Necessary and sufficient conditions for the well r²e^(−r) + 12e^(−2r) to bind

In the continuum in three dimensions, H = −∇² − g v(r) (ħ = 1, mass ½), with v(r) = r²e^(−r) + 12e^(−2r). For angular momenta ℓ = 0, 1, 2, 3, 5, 7 and 8, bound the coupling at which the first bound state appears.

Bounds and their coefficients are rounded outwards (lower bounds down, sufficient couplings up). The table of lower bounds and the errors come from the printed numbers.

With t = ln r and λ = ℓ + ½, a sector binds exactly when some w(t), which stands for √r times the radial function, has ∫(w′² + λ²w²) dt < g∫q w² dt, where q = r²v. Hölder's inequality and the sharp Sobolev inequality on the line then require g^p I(p) ≥ C(2λ)^(2p−1), with I(p) = ∫q^p dt and C = p^p Γ(p)²/((p − 1)^(p−1) Γ(2p)) (Glaser–Martin–Grosse–Thirring). p = 1 is Bargmann's condition.

I(1) = ∫ [r³e^(−r) + 12r e^(−2r)] dr = 6 + 3 = 9, so g ≥ 2λ/9
I(5/4) = ∫ r^(3/2) (r²e^(−r) + 12e^(−2r))^(5/4) dr ≈ 11.4998, so g ≥ 0.36543λ^(6/5)
I(3/2) = ∫ r²(r²e^(−r) + 12e^(−2r))^(3/2) dr ≈ 15.0474, so g ≥ 0.41899λ^(4/3)
I(2) = ∫ [r⁷e^(−2r) + 24r⁵e^(−3r) + 144r³e^(−4r)] dr = 315/16 + 320/81 + 27/8 = 35009/1296 ≈ 27.0131, so g ≥ 0.44433λ^(3/2)
I(3) = ∫ [r¹¹e^(−3r) + 36r⁹e^(−4r) + 432r⁷e^(−5r) + 1728r⁵e^(−6r)] dr = 492800/6561 + 25515/2048 + 435456/78125 + 40/9 ≈ 97.5873, so g ≥ 0.41941λ^(5/3)
I(4) = ∫ [r¹⁵e^(−4r) + 48r¹³e^(−5r) + 864r¹¹e^(−6r) + 6912r⁹e^(−7r) + 20736r⁷e^(−8r)] dr ≈ 384.390, so g ≥ 0.38752λ^(7/4)
I(6) = ∫ [r²³e^(−6r) + 72r²¹e^(−7r) + 2160r¹⁹e^(−8r) + 34560r¹⁷e^(−9r) + 311040r¹⁵e^(−10r) + 1492992r¹³e^(−11r) + 2985984r¹¹e^(−12r)] dr ≈ 6785.05, so g ≥ 0.34290λ^(11/6)
p → ∞ is Hardy's bound. q peaks at r ≈ 3.91, where dq/dr = −r³(r − 4)e^(−r) − 24r(r − 1)e^(−2r) vanishes, and q ≤ 4.7577 gives g ≥ 0.21018λ².

The resulting lower bounds on g are:
ℓ | p = 1 | 5/4 | 3/2 | 2 | 3 | 4 | 6 | ∞
0 | 0.111 | 0.159 | 0.1662 | 0.157 | 0.132 | 0.115 | 0.0962 | 0.0525
1 | 0.333 | 0.594 | 0.719 | 0.816 | 0.824 | 0.787 | 0.721 | 0.472
2 | 0.555 | 1.09 | 1.42 | 1.75 | 1.931 | 1.926 | 1.83 | 1.31
3 | 0.777 | 1.64 | 2.22 | 2.90 | 3.38 | 3.470 | 3.408 | 2.57
5 | 1.22 | 2.82 | 4.06 | 5.73 | 7.18 | 7.65 | 7.807 | 6.35
7 | 1.66 | 4.10 | 6.15 | 9.12 | 12.0 | 13.17 | 13.786 | 11.8
8 | 1.88 | 4.76 | 7.26 | 11.0 | 14.8 | 16.3 | 17.34 | 15.1

As v never rises, the s wave also needs √g ∫√v dr ≥ π/2 (Calogero–Cohn), and ∫√v dr ≈ 6.33367 gives g ≥ 0.061. Martin's s-wave condition is g² ∫v dr ∫r²v dr ≥ 1. Here ∫v dr = 2 + 6 = 8 and ∫r²v dr = 24 + 3 = 27, so g ≥ 0.068.

Any trial w gives a sufficient coupling, the left side's integral over the right's. Calogero's has a kink at r = R, and the Sobolev optimizers are smooth.
ℓ = 0: √min(r/R, R/r) with R = 3.1 gives 1/5.0032, or 0.200. √sech(ln(r/2.7)) gives (3π/8)/6.905613, or 0.17060.
ℓ = 1: min(r/R, R/r)^(3/2) with R = 3.6 gives 3/2.5814, or 1.163. sech(3 ln(r/3.3)/2) gives 4/4.63438, or 0.864.
ℓ = 2: min(r/R, R/r)^(5/2) with R = 3.8 gives 5/1.7205, or 2.91. sech²(5 ln(r/3.4)/4) gives 8/4.04871, or 1.9760.
ℓ = 3: min(r/R, R/r)^(7/2) with R = 3.8 gives 7/1.2823, or 5.46. sech³(7 ln(r/3.5)/6) gives (64/5)/3.64051, or 3.516.
ℓ = 5: min(r/R, R/r)^(11/2) with R = 3.8 gives 11/0.84240, or 13.06. sech⁵(11 ln(r/3.7)/10) gives (512/21)/3.09982, or 7.866.
ℓ = 7: min(r/R, R/r)^(15/2) with R = 3.8 gives 15/0.62473, or 24.1. sech⁵(3 ln(r/3.8)/2) gives (2560/77)/2.39296, or 13.894.
ℓ = 8: min(r/R, R/r)^(17/2) with R = 3.8 gives 17/0.55289, or 30.8. sech⁸(17 ln(r/3.7)/16) gives (32768/715)/2.61193, or 17.547.

A validated node count gives the true thresholds, and relative errors are measured from the middle of its interval. The table has them for the better upper bound and for the best finite p above. Its last columns share out the latter's loss, unless that is negligible, between the two inequalities, in the true state (uncertified).
ℓ | between | upper bound's error | p | its error | Hölder's share | Sobolev's
0 | 0.169747 and 0.169748 | 0.50% | 3/2 | 2.1% | 81% | 19%
1 | 0.8509 and 0.8510 | 1.5% | 3 | 3.2% | 71% | 29%
2 | 1.96664 and 1.96665 | 0.48% | 3 | 1.8% | 78% | 22%
3 | 3.5056 and 3.5057 | 0.30% | 4 | 1.0% | 78% | 22%
5 | 7.8446 and 7.8447 | 0.27% | 6 | 0.48% | 70% | 30%
7 | 13.8635 and 13.8636 | 0.22% | 6 | 0.56% | 74% | 26%
8 | 17.5031 and 17.5032 | 0.25% | 6 | 0.93% | 68% | 32%